H in a harmonic wire, m = 1, odd in z: a lower bound from the local energy, built term by term

An electron moves at distance r from a charge 1 fixed at the origin, and at distance ρ from the z axis. A harmonic trap centred on the origin has frequency 0 along z and 0.2 across. E is the lowest level with angular momentum 1 about the z axis that is odd in z. In atomic units
  H = −∇²/2 + V, with V = ρ²/50 − 1/r.
A large variational calculation gives E ≈ 0.239077 (computed), and the continuum for this symmetry starts at 0.4. The task is to prove a lower bound without a basis set.

The configurations are 0 ≤ ρ ≤ r. The lowest state is unique and has no nodes beyond those that its symmetry forces, so it is χ times a function of r and ρ, where χ = (x + iy)z. As ∇²χ = 0, ∇²(χf) = χΔf, where Δf = ∇²f + 2∇χ·∇f/χ. Then
  |∇r|² = 1, |∇ρ|² = 1, ∇r·∇ρ = ρ/r, Δr = 6/r, Δρ = 3/ρ.

The local energy of φ = χ exp(−S) is
  W = Hφ/φ = V + ΔS/2 − |∇S|²/2.
For any state ψ of this form, integration by parts gives ⟨ψ|H − W|ψ⟩ = ∫|∇ψ − ψ∇φ/φ|²/2 ≥ 0, so E ≥ inf W (Barta's inequality). Here S must be finite inside the region. It may have cusps, but no kink across a surface, which would add a delta function to W. W is concave in the coefficients of S, so optimizing them is a convex problem with one constraint for each configuration, and only a few constraints are active. Adding a multiple of f to S changes W at the rate Δf/2 − ∇S·∇f. It can raise the best bound by at most its coefficient times the sum of these rates, weighted by the active constraints' Lagrange multipliers. Limits are for ε → 0⁺. Where W diverges, the constraint is that its leading coefficient is not negative, and the rates are those of that coefficient. The rates use the printed coefficients. Multipliers and optimized values are only computed. The multipliers add up to 1, apart from those where W diverges, and negligible ones are left out. “Proved” means that W ≥ the bound, with its denominators cleared, was verified rigorously for all configurations by Bernstein subdivision. Proved bounds are rounded down, and the gaps and their percentages come from the bounds and E as printed.

Start with S = αr, for which
  W = (3α − 1)/r − α²/2 + ρ²/50.
With α = 0.34, E ≥ −0.06 is proved, which leaves a gap of 0.30 to the computed E.
At the optimum, the active constraints are:
  (1) r = 5, ρ = 0 (along the axis): W = −α²/2 + 3α/5 − 1/5, multiplier 0.56
  (2) r = 1/ε, ρ = 0 (far away, along the axis): W → −α²/2, multiplier 0.44
Constraint (1) lies on ρ = 0, where
  W = (3α − 1)/r − α²/2.

Each new term comes from a scan of simple ones, with constants sized from the variational wave function. Every candidate in turn is added, with all the coefficients roughly optimized, and one is picked by how much of the gap it closes, with a penalty for a long Δf. The other candidates shown are sampled afterwards, favouring those that gain, but leaving out any that beat it or nearly tie. Pairs of the candidates shown are tried too, though some may be skipped. A pair is kept only if it looks clearly better than those tried that include the term picked and have no tiny coefficient. The search also tries dropping a term that it added earlier, or changing any constant in it. These tries are reported only when they are adopted.

Round 1. About 70 candidates are tried for a term βf, including these:
  f = ρ²/(30 + ρ²), Δf = 7200/(30 + ρ²)³.
  f = ρ³/r², Δf = 15ρ/r² − 18ρ³/r⁴.
  f = rρ²/(2 + r), Δf = 8r/(2 + r) + 10ρ²/(r(2 + r)) − 12ρ²/(2 + r)² + 2rρ²/(2 + r)³.
  f = r²ρ²/(10 + r²), Δf = 8r²/(10 + r²) + 22ρ²/(10 + r²) − 30r²ρ²/(10 + r²)² + 8r⁴ρ²/(10 + r²)³.
  f = ρ², Δf = 8.
  f = ρ²/(10 + r²), Δf = 8/(10 + r²) − 22ρ²/(10 + r²)² + 8r²ρ²/(10 + r²)³.
  f = ln(5 + r), Δf = 6/(r(5 + r)) − 1/(5 + r)².
With all the coefficients optimized again:
  f | rates at (1), (2) | weighted sum | best β | bound
  ρ²/(30 + ρ²) | 0.13, 0.13 | 0.13 | 2.5 | 0.171
  ρ³/r² | 0, 0 | 0 | no gain (meaning under about 1% of what is left to gain)
  rρ²/(2 + r) | 2.9, 4 | 3.4 | 0.088 | 0.219
  r²ρ²/(10 + r²) | 2.9, 4 | 3.4 | 0.078 | 0.187
  ρ² | 4, 4 | 4 | 0.067 | 0.191
  ρ²/(10 + r²) | 0.11, 0 | 0.062 | no gain
  ln(5 + r) | 0.021, 0 | 0.012 | no gain
Keep rρ²/(2 + r), so that S = αr + βrρ²/(2 + r).
With β = 0.088 and α = 0.44, E ≥ 0.217 is proved, which leaves a gap of 0.022.
At the optimum, the active constraints are:
  (1) r = 4.3, ρ = 0 (along the axis): W = −α²/2 + 30α/43 + 172β/63 − 10/43, multiplier 0.74
  (2) r = 5.5, ρ = 5.5 (perpendicular to the axis): multiplier 0.26
Constraint (2) lies on r = ρ, where
  W = (3α − 1)/ρ + ρ²/50 + 9βρ/(2 + ρ) − 6βρ²/(2 + ρ)² + βρ³/(2 + ρ)³ − (α + 3βρ²/(2 + ρ) − βρ³/(2 + ρ)²)²/2.

Round 2. About 70 candidates are tried for a term γf, including these:
  f = ρ³/r².
  f = ρ⁴/(5 + r)³, Δf = 24ρ²/(5 + r)³ − 42ρ⁴/(r(5 + r)⁴) + 12ρ⁴/(5 + r)⁵.
  f = ρ⁴/(20 + r)⁴, Δf = 24ρ²/(20 + r)⁴ − 56ρ⁴/(r(20 + r)⁵) + 20ρ⁴/(20 + r)⁶.
  f = ρ²/(3 + ρ), Δf = 8/(3 + ρ) − 7ρ/(3 + ρ)² + 2ρ²/(3 + ρ)³.
  f = ρ².
  f = ρ²/(2 + r), Δf = 8/(2 + r) − 10ρ²/(r(2 + r)²) + 2ρ²/(2 + r)³.
  f = ρ²/(r(2 + r)), Δf = 8/(r(2 + r)) − 8ρ²/(r³(2 + r)) − 8ρ²/(r²(2 + r)²) + 2ρ²/(r(2 + r)³).
With all the coefficients optimized again:
  f | rates at (1), (2) | weighted sum | best γ | bound
  ρ³/r² | 0, −1.5 | −0.39 | −0.017 | 0.2215
  ρ⁴/(5 + r)³ | 0, −0.37 | −0.096 | −0.15 | 0.2310
  ρ⁴/(20 + r)⁴ | 0, −0.0011 | −0.00029 | −54 | 0.2302
  ρ²/(3 + ρ) | 1.3, −0.84 | 0.74 | 0.043 | 0.2280
  ρ² | 4, −9.7 | 0.44 | 0.018 | 0.2225
  ρ²/(2 + r) | 0.63, −1.0 | 0.21 | 0.036 | 0.2225
  ρ²/(r(2 + r)) | 0.15, −0.10 | 0.085 | 0.099 | 0.2241
Keep ρ⁴/(5 + r)³, so that S = αr + βrρ²/(2 + r) + γρ⁴/(5 + r)³.
With γ = −0.15, β = 0.0948 and α = 0.429, E ≥ 0.2309 is proved, which leaves a gap of 0.0082.
At the optimum, the active constraints are:
  (1) r = 4.76, ρ = 3.31 (at 44° to the axis): multiplier 0.77
  (2) r = 3.14, ρ = 0 (along the axis): W = −α²/2 + 150α/157 + 628β/257 − 50/157, multiplier 0.22
  (3) r = 5, ρ = 5 (perpendicular to the axis): multiplier 0.01

Round 3. About 70 candidates are tried for a term δf, including these:
  f = ρ³/(5 + r)², Δf = 15ρ/(5 + r)² − 24ρ³/(r(5 + r)³) + 6ρ³/(5 + r)⁴.
  f = ρ²/(3 + ρ²), Δf = 72/(3 + ρ²)³.
  f = ln(5 + r).
  f = ρ²/(10 + ρ²), Δf = 800/(10 + ρ²)³.
  f = r/(3 + ρ²), Δf = 6/(r(3 + ρ²)) − 8r/(3 + ρ²)² − 4ρ²/(r(3 + ρ²)²) + 8rρ²/(3 + ρ²)³. It makes ε²W → −25δ²/307328 at r = 1/ε + 5, ρ = 5, so δ = 0.
With all the coefficients optimized again:
  f | rates at (1), (2), (3) | weighted sum | best δ | bound
  ρ³/(5 + r)² | −0.025, 0, −0.47 | −0.024 | −0.022 | 0.2312
  ρ²/(3 + ρ²) | −0.063, 1.3, −0.043 | 0.24 | 0.0028 | 0.2313
  ln(5 + r) | −0.020, 0.057, −0.061 | −0.0035 | −0.68 | 0.2326
  ρ²/(10 + ρ²) | −0.070, 0.4, −0.085 | 0.033 | 0.0070 | 0.2311
Keep ln(5 + r), so that S = αr + βrρ²/(2 + r) + γρ⁴/(5 + r)³ + δ ln(5 + r).
With δ = −0.7, γ = −0.14, β = 0.0921 and α = 0.521, E ≥ 0.2325 is proved, which leaves a gap of 0.0066.
At the optimum, the active constraints are:
  (1) r = 5.34, ρ = 3.37 (at 39° to the axis): multiplier 0.722
  (2) r = 2.8, ρ = 0 (along the axis): multiplier 0.26
  (3) r = 6, ρ = 6 (perpendicular to the axis): multiplier 0.01
  (4) r = 1/ε, ρ = 0 (far away, along the axis): W → 4β − α²/2, multiplier 0.008

Round 4. About 60 candidates are tried for a term ηf, including these:
  f = ρ²/(2 + r)², Δf = 8/(2 + r)² − 20ρ²/(r(2 + r)³) + 6ρ²/(2 + r)⁴.
  f = ρ³/(20 + r)², Δf = 15ρ/(20 + r)² − 24ρ³/(r(20 + r)³) + 6ρ³/(20 + r)⁴.
  f = ρ²/(r(2 + r)).
  f = ρ²/(3 + ρ²).
  f = ρ³/r².
  f = ln(30 + r²), Δf = 14/(30 + r²) − 4r²/(30 + r²)².
With all the coefficients optimized again:
  f | rates at (1), (2), (3), (4) | weighted sum | best η | bound
  ρ²/(2 + r)² | −0.017, 0.17, −0.091, 0 | 0.031 | 0.12 | 0.2347
  ρ³/(20 + r)² | −0.0016, 0, −0.14, 0 | −0.0026 | −0.43 | 0.2329
  ρ²/(r(2 + r)) | −0.019, 0.30, −0.093, 0 | 0.063 | 0.059 | 0.2353
  ρ²/(3 + ρ²) | −0.061, 1.3, −0.031, 1.3 | 0.30 | 0.016 | 0.2338
  ρ³/r² | −0.041, 0, −1.6, 0 | −0.046 | no gain
  ln(30 + r²) | −0.0375, 0.110, −0.153, 0 | −0.000005 | no gain
Keep ρ²/(r(2 + r)), so that S = αr + βrρ²/(2 + r) + γρ⁴/(5 + r)³ + δ ln(5 + r) + ηρ²/(r(2 + r)).
With η = 0.06, δ = −0.8, γ = −0.114, β = 0.09156 and α = 0.5118, E ≥ 0.2352 is proved, which leaves a gap of 0.0039.
At the optimum, the active constraints are:
  (1) r = 4.53, ρ = 2.93 (at 40° to the axis): multiplier 0.832
  (2) r = 2.8, ρ = 0 (along the axis): multiplier 0.07
  (3) r = 5.3, ρ = 5.3 (perpendicular to the axis): multiplier 0.06
  (4) r = 1/ε, ρ = 0 (far away, along the axis): W → 4β − α²/2, multiplier 0.03
  (5) r = 0.6, ρ = 0.6 (perpendicular to the axis): multiplier 0.008

Round 5. About 55 candidates are tried for a term ζf, including these:
  f = r²/(10 + r²), Δf = 20(70 + 3r²)/(10 + r²)³.
  f = ρ²/(30 + ρ²).
  f = ρ⁴/(20 + r)⁴.
  f = ρ³/r².
  f = ρ²/r, Δf = 8/r − 8ρ²/r³.
With all the coefficients optimized again:
  f | rates at (1), (2), (3), (4), (5) | weighted sum | best ζ | bound
  r²/(10 + r²) | −0.022, 0.093, −0.060, 0, 0.59 | −0.011 | −0.19 | 0.2364
  ρ²/(30 + ρ²) | −0.016, 0.13, −0.095, 0.13, 0.11 | −0.0051 | −0.12 | 0.2357
  ρ⁴/(20 + r)⁴ | 0.000074, 0, −0.00093, 0, 0.000020 | 0.0000059 | no gain
  ρ³/r² | 0.073, 0, −1.5, 0, −2.9 | −0.052 | no gain
  ρ²/r | −0.059, 1.4, −1.2, 0, −0.42 | −0.026 | −0.0072 | 0.2354
Keep r²/(10 + r²), so that S = αr + βrρ²/(2 + r) + γρ⁴/(5 + r)³ + δ ln(5 + r) + ηρ²/(r(2 + r)) + ζr²/(10 + r²).
With ζ = −0.2, η = 0.08, δ = −0.37, γ = −0.1, β = 0.0901 and α = 0.488, E ≥ 0.2363 is proved, which leaves a gap of 0.0028.

In all, S = 0.488r + 0.0901rρ²/(2 + r) − 0.1ρ⁴/(5 + r)³ − 0.37 ln(5 + r) + 0.08ρ²/(r(2 + r)) − 0.2r²/(10 + r²)
gives E ≥ 0.2363. The gap is 0.93% of the first one, and 1.7% of the binding energy. Optimized, all the terms give 0.2364, and leaving out one that was added earlier would give:
  without rρ²/(2 + r): −0.03
  without ρ⁴/(5 + r)³: 0.2280
  without ln(5 + r): 0.2363
  without ρ²/(r(2 + r)): 0.2326